Electrons at fillings 1/7, 2/7 and 4/9 of the n = 1 Landau level, between two metal gates

Spin-polarized electrons on the infinite plane are confined to the n = 1 Landau level, with ν particles per flux quantum. Lengths are in magnetic lengths ℓ, and energies in e²/ℓ. Metal planes lie at distance 4 on both sides. The pair potential is v(r) = Σⱼ (−1)ʲ/√(r² + 64j²), summed over all integers j, with transform v̂(k) = 2π tanh(4k)/k. The level's form factor is F = 1 − (1/2)x, with x = k². We bound ε, the least interaction energy per particle less the uniform mean field, in this projected model.

Bounds are rounded outwards: lower ones and their terms down, and upper ones (the trial states' energies) up. Gaps and percentages come from the printed numbers.

The guiding centres Rⱼ have a structure factor s = ⟨|Σⱼ exp(ik·Rⱼ)|²⟩/N ≥ 0, averaged over angles and without the mean density's peak. Write x = k² and [f] = ∫s f exp(−x/2) dx. A particle has on average aₘ = 2ν − 2(−1)ᵐ + [Lₘ] ≥ 0 partners of relative angular momentum m, with Laguerre's Lₘ(x). The statistics make aₘ = 0 for even m. With U = (1 − (1/2)x)² v̂/(4π), ε = ε₀ + [U]/2, where ε₀ = −½∫U exp(−x/2) dx = −0.38809, rounded down. Since s ≥ 0, any W ≤ U has [W] ≤ [U]. A certificate is a W whose moment the constraints bound from below. Interval arithmetic proves each inequality for all x > 0.

Those are the pair constraints. For three-fermion operators O, ⟨O†O + OO†⟩ ≥ 0 gives matrix conditions on the same unknowns. T2 is for a pair with odd m and a hole with angular momentum j about it, up to some m + j. Its diagonal is aₘ/4 + [ψ] ≥ 1, where ψ = 2(i!/(i + l)!) xˡ Lᵢ⁽ˡ⁾(x)² exp(−x/2), i = min(m, j) and l = |m − j|. T1 is for three particles, up to some total angular momentum, and starts with 3a₁ + a₃ ≥ 16 − 16/(3ν).

ν = 1/7.
W = 0.242L₀ + 0.093L₁ + 0.156L₂ + 0.048L₃ + 0.017L₄ + 0.006L₅ = 0.562 − 0.647x + 0.462x²/2 − 0.176x³/6 + 0.047x⁴/24 − 0.006x⁵/120 ≤ U

x | 0.5 | 1.3 | 2 | 5.1 | 7 | 13.1
U | 0.3950 | 0.0537 | 0 | 0.5319 | 1.181 | 4.255
W | 0.2927 | 0.0523 | −0.0129 | 0.5319 | 1.152 | 4.167

So [W] = 0.536 − 1.124ν + 0.093a₁ + 0.048a₃ + 0.006a₅, and ε ≥ −0.38809 + 0.18771 = −0.20038.

ν = 2/7.
W = 0.14L₀ + 0.023L₁ + 0.113L₂ + 0.022L₃ + 0.005L₄ + 0.001L₅ = 0.304 − 0.34x + 0.219x²/2 − 0.052x³/6 + 0.01x⁴/24 − 0.001x⁵/120 ≤ U

x | 0.5 | 1 | 2.2 | 4 | 7.8 | 10 | 15 | 20.1
U | 0.3950 | 0.1249 | 0.0034 | 0.2500 | 1.506 | 2.530 | 5.454 | 9.134
W | 0.1603 | 0.0652 | 0.0030 | 0.2395 | 1.503 | 2.521 | 5.357 | 8.001

So [W] = 0.424 − 0.608ν + 0.023a₁ + 0.022a₃ + 0.001a₅, and ε ≥ −0.38809 + 0.12514 = −0.26295.

ν = 4/9. Use T2 for m = 1 and j = 2, with ψ = x(2 − x)² exp(−x/2). The optimum with pair constraints alone violates it, with a₁/4 + [ψ] = 0.690.
W = 0.1084L₀ + 0.019325L₁ + 0.0887L₂ + 0.007L₃ + 0.0365ψ = 0.223425 − 0.217725x + 0.1097x²/2 − 0.007x³/6 + 0.0365ψ ≤ U

x | 0.5 | 1 | 1.7 | 4 | 6.8 | 12.2
U | 0.3950 | 0.1249 | 0.0086 | 0.2500 | 1.104 | 3.723
W | 0.1601 | 0.0815 | 0.0085 | 0.2345 | 1.103 | 3.716

So [W] = 0.19305 + 0.0036a₃ + 0.0365(a₁/4 + [ψ] − 1) + 0.0034(3a₁ + a₃ − 4), and ε ≥ −0.38809 + 0.09652 = −0.29157.

Upper bounds come from Hartree–Fock states. Uniform occupation gives νε₀, and each density wave adds its direct energy less its exchange. Laughlin's 1/p state has aₘ = 0 for m < p, so its energy is at most the largest that the constraints then allow. One crystal that converged poorly is left out.

State | ν = 1/7 | ν = 2/7 | ν = 4/9
uniform occupation | −0.0554 | −0.1108 | −0.1724
stripes | −0.1495 (period 5.8) | −0.2112 (period 5.1) | −0.2563 (period 5)
triangular Wigner crystal | −0.1805 | −0.2286 | −0.2532
triangular crystal of 2-particle bubbles | −0.1017 | −0.2120 | −0.2616
Laughlin fluid | −0.0742 (1/7) | −0.0327 (1/3 with quasiholes) | –
triangular crystal of 3-particle bubbles | – | – | −0.2507
domains of Laughlin's 1/3 and 2/3 | – | – | −0.0818

Optimized lower bounds follow, first from the pair constraints up to a given m, and last with one group of them left out.

Constraints | ν = 1/7 | ν = 2/7 | ν = 4/9 | Time
s ≥ 0 alone | −0.3881 | −0.3881 | −0.3881 | –
m ≤ 1 | −0.3881 | −0.3881 | −0.3881 | 0.03 s
m ≤ 3 | −0.2207 | −0.2642 | −0.2973 | 0.03 s
m ≤ 5 | −0.1988 | −0.2620 | −0.2972 | 0.06 s
m ≤ 7 | −0.1921 | −0.2611 | −0.2972 | 0.05 s
m ≤ 11 | −0.1897 | −0.2607 | −0.2967 | 0.09 s
m ≤ 15 | −0.1897 | −0.2604 | −0.2966 | 0.09 s
m ≤ 19 | −0.1896 | −0.2603 | −0.2966 | 0.1 s
pairs and T1 to 15 | −0.1896 | −0.2603 | −0.2892 | 0.3 s
pairs and T2 to 4 | −0.1896 | −0.2603 | −0.2913 | 0.1 s
pairs and T2 to 10 | −0.1896 | −0.2542 | −0.2846 | 0.3 s
pairs and T1 to 15 and T2 to 16 | −0.1894 | −0.2506 | −0.2819 | 1.3 s
m ≤ 19 without the statistics' zeros | −0.1896 | −0.2614 | −0.2970 | –
m ≤ 19 without aₘ ≥ 0 | −0.2516 | −0.2743 | −0.2996 | –

With gaps relative to the best trial state's gain over uniform occupation:
At ν = 1/7, −0.1894 ≤ ε ≤ −0.1805 (7.1%); T1 and T2 close 2.2% of the gap that pairs leave.
At ν = 2/7, −0.2506 ≤ ε ≤ −0.2286 (19%); T1 and T2 close 31% of the gap that pairs leave.
At ν = 4/9, −0.2819 ≤ ε ≤ −0.2616 (23%); T1 and T2 close 42% of the gap that pairs leave.

The first amplitudes at the relaxations' optima are uncertified, and 0 means under 0.0005.

m | 1 | 3 | 5 | 7
pseudopotential Vₘ | 0.259 | 0.168 | 0.0930 | 0.0614
ν = 1/7: aₘ with pair constraints | 0 | 0 | 0 | 0
with T1 and T2 | 0 | 0 | 0 | 0
in the best trial state | 0 | 0.01 | 0.10 | 0.39
ν = 2/7: aₘ with pair constraints | 0 | 0 | 2.73 | 3.58
with T1 and T2 | 0.24 | 0 | 2.68 | 1.22
in the best trial state | 0.13 | 0.89 | 1.81 | 1.74
ν = 4/9: aₘ with pair constraints | 1.01 | 0 | 5.18 | 1.70
with T1 and T2 | 1.23 | 0.54 | 3.07 | 1.95
in the best trial state | 1.26 | 1.22 | 1.97 | 2.29